Ground-state bootstrap of a Kerr oscillator with three-photon driving

A bosonic mode a has, with no cut-off on the number of quanta,
  H = a†²a² + 0.5(a†³ + a³).
Bound its lowest eigenvalue E₀ on both sides.

Bounds, including derived ones, are rounded outwards (lower ones down, upper ones up). Widths, growth factors and percentages come from the printed numbers, and keep two significant digits.

H conserves a†a modulo 3. Means are taken in a ground state, averaged over all phase rotations that fix H and complex conjugation, so they are real. The equation of motion is
  [a, H] = 2a†a² + 1.5a†²
For y(m, n) = ⟨a†ᵐaⁿ⟩, stationarity is the recursion
  2(m − n) y(m + 1, n + 1) − 1.5n y(m + 2, n − 1) + 1.5m y(m − 1, n + 2) + (m − n)(m + n − 1) y(m, n) − 1.5n(n − 1) y(m + 1, n − 2) + 1.5m(m − 1) y(m − 2, n + 1) − 0.5n(n − 2)(n − 1) y(m, n − 3) + 0.5m(m − 2)(m − 1) y(m − 3, n) = 0
Some of its first cases, as ⟨[O, H]⟩ = 0, are
  O = a³: 6⟨a†a⁴⟩ + 4.5⟨a†²a²⟩ + 6⟨a³⟩ + 9⟨a†a⟩ + 3 = 0
  O = a†a⁴: 6⟨a†²a⁵⟩ − 1.5⟨a⁶⟩ + 6⟨a†³a³⟩ + 12⟨a†a⁴⟩ + 18⟨a†²a²⟩ + 12⟨a†a⟩ = 0
No operator lowers the ground energy, so ⟨O†[H, O]⟩ ≥ 0:
  O = a: −2⟨a†²a²⟩ − 1.5⟨a³⟩ ≥ 0
  O = a†: 2⟨a†²a²⟩ + 1.5⟨a³⟩ + 4⟨a†a⟩ ≥ 0
  O = a†a: −4.5⟨a³⟩ ≥ 0
  O = a²: −4⟨a†³a³⟩ − 3⟨a†a⁴⟩ − 2⟨a†²a²⟩ − 3⟨a³⟩ ≥ 0
  O = a†²: 4⟨a†³a³⟩ + 3⟨a†a⁴⟩ + 26⟨a†²a²⟩ + 9⟨a³⟩ + 32⟨a†a⟩ + 4 ≥ 0

A product of two consecutive integers is nonnegative, so it may be subtracted:
  H − 0.1444(a†a − 1)(a†a − 2) − 0.001084(a†a − 2)(a†a − 3) = 0.854516a†²a² + 0.5(a†³ + a³) + 0.293136a†a − 0.295304
This equals −0.58844 + v†Gv, where the positive pivots of G's Gaussian elimination show that it is a sum of squares:
  v = (a², a†), G = [0.854516, 0.5; 0.5, 0.293136], pivots ≈ 0.85, 5.7×10⁻⁴
So E₀ ≥ −0.58844. With squares only, the optimum has ⟨(a†a − 1)(a†a − 2)⟩ = −0.25, which no whole number of quanta allows. Imposing (a†a − 1)(a†a − 2) ≥ 0 and (a†a − 2)(a†a − 3) ≥ 0, chosen near the mean number of quanta that diagonalization gives, closes 41% of its distance from the best upper bound found below.

By themselves, squares O†O with O above degree 2 add nothing, since their leading terms can't cancel. They count in the rows that impose both ⟨O†O⟩ ≥ 0 and ⟨O†[H, O]⟩ ≥ 0, which do not use the products. The table has the least and greatest ⟨H⟩ that the constraints allow, for all O up to a degree, from exactly checked semidefinite duals. The width between them is relative to 0.429, the best upper bound's gain over the best coherent state, whose energy is about −0.105.

constraints | free moments | lower | upper | width | seconds
squares only | 3 | −0.6220 | none | — | 0.02
squares and such products | 3 | −0.5858 | none | — | 0.03
both, degree 2 | 4 | −0.622 | −0.197 | 0.99 | 0.05
both, degree 3 | 6 | −0.5408 | −0.302 | 0.56 | 0.08
both, degree 4 | 8 | −0.5339541 | −0.319 | 0.50 | 0.09
both, degree 5 | 9 | −0.533946547 | −0.533946540 | 1.6×10⁻⁸ | 0.1

A trial state with 70 oscillator states gives E₀ ≤ −0.533946546. With constraints left out at degree 4, each bound's distance from the opposite end of the best interval, [−0.533946547, −0.533946546], grows by the factor in brackets:

restriction | lower | upper
O above degree 2 only annihilates | −0.616 (×11000) | −0.283 (×1.2)
O above degree 2 has at most one creation operator | −0.616 (×11000) | −0.314 (×1.0)
⟨O†[H, O]⟩ ≥ 0 only to degree 3, stationarity kept | −0.53415 (×27) | −0.319 (×1.0)
⟨O†O⟩ only to degree 3 | −0.5408 (×910) | −0.311 (×1.0)

With ⟨H⟩ at most the trial state's energy, the constraints bound other means, beside uncertified values.

mean of | certified at degree 4 | an optimum with squares only
a†a | [1.14489, 1.14494] | 1.55
a†²a² | [0.60761, 0.60764] | 0.86

The best coherent state, rounded to a = −0.8, gives E₀ ≤ −0.102. On the Fock states |1⟩, |4⟩, |7⟩,
  H = [0, √6, 0; √6, 12, 0.5√210; 0, 0.5√210, 42],
and the vector (1, −0.22, 0.04) gives E₀ ≤ −0.5307. The ratio ⟨a†²a²⟩/⟨a†a⟩² is in [0.4635, 0.4636], so the number distribution is narrower than Poisson's.